Two spinless fermions in a harmonic trap with a dimple, in one dimension

Two spinless fermions (ħ = m = 1) move in the continuum on the whole line, in the potential v(x) = 0.125x² − exp(−(x − 1)²). They have the Rydberg-dressed repulsion w(r) = 0.5/[1 + r⁶]. E is the lowest level, and E′ the second level.

Bounds, including those on v and orbital energies, are rounded outwards (lower ones down, upper ones up). Gaps come from the printed numbers.

Cutting the line at ±7 with Neumann conditions can only lower E, and v ≥ 6.124 outside. With one or two particles out there, their repulsion dropped and the rest bounded as below, the energy is at least −0.312 + 6.124 = 5.812 or 2 × 6.124 = 12.248. So a lower bound for |x| < 7 holds on the whole line, up to 5.812.

Inside the cuts, orbitals 1 to 4 have energies of at least −0.312, 0.493, 1.061, 1.602. Dropping w gives E ≥ −0.312 + 0.493 = 0.181.

A preliminary trial state gives E ≤ 0.26. Bazley's inequality w ≥ P[P(w + c)⁻¹P]⁻¹P − c holds for any projection P and shift c > 0. If P keeps the orbital products with energy under the cutoff 0.26 + c, all others stay at or above 0.26, and a finite matrix gives the bound. For the orbitals (1,2) alone, ⟨w⟩ ≈ 0.162 − 0.084 ≈ 0.078 would become 1/2.871 − 0.3 ≈ 0.048 at c = 0.3. The cutoff 0.56 keeps one state and gives 0.229. The best trial state's main configurations in the first eight orbitals have these uncertified weights.
orbitals | energy | in that matrix's lowest state | in the best trial state
(1,2) | −0.312 + 0.493 = 0.181 | 1.0000 | 0.9941
(1,3) | −0.312 + 1.061 = 0.749 | left out | 0.0030
(2,3) | 0.493 + 1.061 = 1.554 | left out | 0.0013
(1,4) | −0.312 + 1.602 = 1.290 | left out | 0.0006
(3,4) | 1.061 + 1.602 = 2.663 | left out | 0.0002
all others | – | under 0.0005 | 0.0008

Rayleigh–Ritz with walls at ±7 gives upper bounds, and gaps are relative to w's effect, 0.0704.
c | cutoff | Neumann states | lower | upper | gap | time
0.3 | 0.56 | 1 | 0.229 | 0.259 | 43% | 30 ms
1.5 | 1.76 | 4 | 0.2478 | 0.2545 | 9.5% | 30 ms
3 | 3.26 | 12 | 0.2504 | 0.2528 | 3.4% | 30 ms
5 | 5.26 | 31 | 0.25116 | 0.25189 | 1.0% | 30 ms
10 | 10.26 | 100 | 0.251370 | 0.251434 | 0.091% | 50 ms
30 | 30.26 | 415 | 0.2513899 | 0.2513967 | 0.0097% | 0.20 s
At the fixed cutoff 10.26, c = 0.5 gives 0.250323, c = 5 gives 0.251304, c = 10 gives 0.251370 and c = 11 gives only the omitted states' 10.26 − 11 = −0.74. Altogether 0.2513899 ≤ E ≤ 0.2513967.

The same method encloses the other states.
state | bound without w (inside the cuts) | main orbitals and weight | lower | upper | minus E
second level | 0.749 | (1,3), 99% | 0.8140942 | 0.8141011 | [0.5626975, 0.5627112]
third level | 1.290 | (1,4), 99% | 1.3476490 | 1.3476565 | [1.0962523, 1.0962666]

Other repulsions give:
w | E | E′ − E
0.05/[1 + r⁶] | [0.18913, 0.18914] | [0.56729, 0.56731]
0.125/[1 + r⁶] | [0.20034, 0.20035] | [0.56622, 0.56624]
0.25/[1 + r⁶] | [0.21825, 0.21826] | [0.56472, 0.56475]
0.75/[1 + r⁶] | [0.28127, 0.28129] | [0.56174, 0.56178]